Casimir inequalities for the spin-½ Heisenberg ladder with alternating rungs

Each cell n ∈ ℤ has spins aₙ, bₙ, cₙ and dₙ of length ½ (ħ = 1), and

H = Σₙ [−2 (aₙ·cₙ + bₙ·dₙ + cₙ·aₙ₊₁ + dₙ·bₙ₊₁) + 3 aₙ·bₙ + cₙ·dₙ].

Bound the ground-state energy per cell, e, in exact rationals by adding angular momenta.

Bounds and percentage ranges are rounded outwards (lower ends down, upper ends up). The gap and percentages come from the printed bounds.

Averaged over n, let x = ⟨aₙ·cₙ + bₙ·dₙ + cₙ·aₙ₊₁ + dₙ·bₙ₊₁⟩/4, y = ⟨aₙ·bₙ⟩ and z = ⟨cₙ·dₙ⟩, so that e = −8x + 3y + z. A block here is two groups of spins, with one coupling inside each and one between them. The pairs in a group of total length A add up to [A(A + 1) − Σs(s + 1)]/2, and groups of lengths A ≥ B have a scalar product in [−B(A + 1), AB]. A block's lowest level, averaged over its images under the lattice's symmetries, is a linear inequality on the means, and a linear program combines these.

Single bonds give x ≤ 1/4, y ≥ −3/4 and z ≥ −3/4, so e ≥ −2 − 9/4 − 3/4 = −5. Such blocks of three, four, five or six gain nothing in x, y and z alone.

All two-group blocks of up to six among seven consecutive spins (ordered a₁, b₁, c₁, d₁, a₂, …), with 10 unknowns, stay at −5.

From above, take products of blocks in which two groups at full length are coupled to their least total spin. The projection theorem gives the moments, and a bond between blocks has their product. Periods of 1 and 2 cells were searched.
- Single spins, repeated every cell: point a₁, c₁ up and b₁, d₁ down. Then x = 1/4, y = −1/4 and z = −1/4, so e ≤ −3.
- Pairs: nothing lower was found.
- Up to five spins: nothing lower was found.

Numerically, weighted clusters of 13 spins certify e ≥ −3.944 (0.8 s for the best cluster tried), and a matrix-product state of bond dimension 32 certifies e ≤ −3.930 (1 s). The gap between the rational bounds −5 and −3 is 2.00, about 51% of |e| ≈ 3.930. By the numerical bounds, the rational lower bound's own error is 52 to 54% of that gap.

The matrix-product state has x = 0.184, y = −0.623 and z = −0.589 (uncertified). Its excess over −5 is the sum of each inequality's slack times its multiplier:

inequality | slack | multiplier | product
x ≤ 1/4 | 0.066 | 8 | 0.528
y ≥ −3/4 | 0.127 | 3 | 0.381
z ≥ −3/4 | 0.161 | 1 | 0.161

These products, from the rounded means, add up to 1.070.